Effective mass along ∇z from the ground state's density, in a tetragonal lattice with space group P4̄2₁c

In the infinite continuum, H = −∇² + (∇²√ρ)/√ρ has ground state √ρ, where

ρ = 1 − 0.15 C₁ + 0.15 C₂ + 0.3 C₃
C₁ = cos x cos z + cos y cos z
C₂ = sin 2x sin y − sin x sin 2y
C₃ = cos 2x sin z − cos 2y sin z

The coordinates are the phases of the reciprocal basis vectors, in which ∇² = ∂x² + ∂y² + 1.5∂z². For small k along ∇z the lowest band is φ|k|². Bound φ = m/m*, which is also a mean-field condensate's superfluid fraction at this density.

Bounds are rounded outwards (lower ones down, upper ones up). Percentages come from the printed numbers.

For periodic u, the state √ρ exp(iκ(z + u)) has energy κ²J, where J = ⟨ρ|∇(z + u)|²⟩ is a mean over the cell. The best u is exact to order κ², so φ = min J/1.5. Subdividing the cell proves 0.34 ≤ ρ ≤ 1.66, so φ ≥ 0.34. By Cauchy–Schwarz, any conserved current also gives a lower bound. A uniform one gives φ ≥ 1/⟨1/ρ⟩ ≥ 0.92, and straight streamlines (Leggett) the mean of each line's harmonic mean, φ ≥ 0.93. At fixed z, ρ averages to 1, so no u(z) improves on φ ≤ 1.

Any u has a residual r = ∇·ρ∇(z + u), and correcting it would lower J by exactly ⟨r (−∇·ρ∇)⁻¹ r⟩. Replacing ρ there by its extremes puts the minimum between J − R/0.34 and J − R/1.66, where R = ⟨r (−∇²)⁻¹ r⟩. These 17 waves are needed, with −∇²f = tf:

wave | t | mean square
f₁ = cos x sin z + cos y sin z | 2.5 | 1/2
f₂ = cos 2x cos z − cos 2y cos z | 5.5 | 1/2
f₃ = cos x − cos y | 1 | 1
f₄ = cos 2x cos y − cos x cos 2y | 5 | 1/2
f₅ = sin 2z | 6 | 1/2
f₆ = sin 2x sin y cos z + sin x sin 2y cos z | 6.5 | 1/4
f₇ = cos x cos 2z − cos y cos 2z | 7 | 1/2
f₈ = cos x cos y sin 2z | 8 | 1/8
f₉ = cos 3x − cos 3y | 9 | 1
f₁₀ = cos 2x sin 2z + cos 2y sin 2z | 10 | 1/2
f₁₁ = cos 2x cos y cos 2z − cos x cos 2y cos 2z | 11 | 1/4
f₁₂ = sin 3x sin y sin z − sin x sin 3y sin z | 11.5 | 1/4
f₁₃ = cos 2x cos 2y sin 2z | 14 | 1/8
f₁₄ = sin 3x sin 2y cos z + sin 2x sin 3y cos z | 14.5 | 1/4
f₁₅ = cos 3x cos 2z − cos 3y cos 2z | 15 | 1/2
f₁₆ = sin 4x sin y cos z + sin x sin 4y cos z | 18.5 | 1/4
f₁₇ = cos 4x sin 2z + cos 4y sin 2z | 22 | 1/2

∇z·∇C₁ = −1.5 f₁, ∇z·∇C₂ = 0 and ∇z·∇C₃ = 1.5 f₂. So u = 0 has r = 0.225 f₁ + 0.45 f₂ and R = 0.225²×(1/2)/2.5 + 0.45²×(1/2)/5.5 ≈ 0.02853, giving 0.944 ≤ φ ≤ 0.989. Next vary u in f₁ and f₂.

−∇·(C₁∇f₁) = (3/2) f₅ + 4 f₈ + (5/4) f₁₀
−∇·(C₂∇f₁) = (9/4) f₁₂
−∇·(C₃∇f₁) = −(1/4) f₃ + (1/2) f₄ − (1/2) f₇ + (3/4) f₉ − 2 f₁₁ − (3/2) f₁₅
−∇·(C₁∇f₂) = (1/2) f₃ + 2 f₄ + (5/4) f₇ + (3/2) f₉ + (7/2) f₁₁ + (9/4) f₁₅
−∇·(C₂∇f₂) = (7/4) f₆ − (15/4) f₁₄ + (19/4) f₁₆
−∇·(C₃∇f₂) = (3/2) f₅ − 7 f₁₃ + (11/4) f₁₇

With coefficients c₁ and c₂, J = 1.5 − 0.225 c₁ − 0.45 c₂ + 1.25 c₁² + 2.75 c₂². Near its minimum, u = 0.09 f₁ + 0.082 f₂ has J ≈ 1.47147 and
r = −0.001 f₂ + 0.0129 f₃ + 0.0111 f₄ − 0.01665 f₅ − 0.021525 f₆ + 0.028875 f₇ + 0.054 f₈ − 0.0018 f₉ + 0.016875 f₁₀ + 0.09705 f₁₁ − 0.030375 f₁₂ + 0.1722 f₁₃ + 0.046125 f₁₄ + 0.068175 f₁₅ − 0.058425 f₁₆ − 0.06765 f₁₇.
Then R ≈ 0.00118 (its largest parts being 22% from f₁₃, 18% from f₁₁ and 14% from f₃), so 0.9786 ≤ φ ≤ 0.9806. The best u has the symmetry of ∇z·∇ρ, and all such waves up to a cutoff give:

symmetrized waves in u | J/1.5 ≤ | φ ≥ | φ ≤ | width/(1 − φ) | time
5 with t ≤ 5.5 | 0.9809 | 0.9788 | 0.9805 | 8.5% | 2 ms
12 with t ≤ 8 | 0.9808 | 0.9790 | 0.9805 | 7.5% | 9 ms
27 with t ≤ 15 | 0.98026 | 0.97986 | 0.98018 | 1.6% | 2 ms
64 with t ≤ 26.5 | 0.980124 | 0.980072 | 0.980113 | 0.21% | 1 ms
142 with t ≤ 47.5 | 0.9801045 | 0.9800998 | 0.9801036 | 0.019% | 7 ms
313 with t ≤ 80 | 0.98010261 | 0.98010242 | 0.98010257 | 0.00075% | 16 ms

So 1.02030137 ≤ m*/m ≤ 1.02030154. Second order in ρ − 1 gives 1 − 0.02853/1.5, which is provably too high, by about 4.4% of 1 − φ. Along ∇x, φ lies in [0.9747, 0.9748], so that direction is heavier.

Changing the modulation gives:

ρ | second order | certified φ
1 − 0.075 C₁ + 0.075 C₂ + 0.15 C₃ | 0.9952 | [0.9951, 0.9952]
1 + 0.15 C₂ + 0.3 C₃ | 0.9877 | [0.9872, 0.9873]
1 − 0.15 C₁ + 0.3 C₃ | 0.9810 | [0.9802, 0.9803]
1 − 0.15 C₁ + 0.15 C₂ | 0.9933 | [0.9931, 0.9932]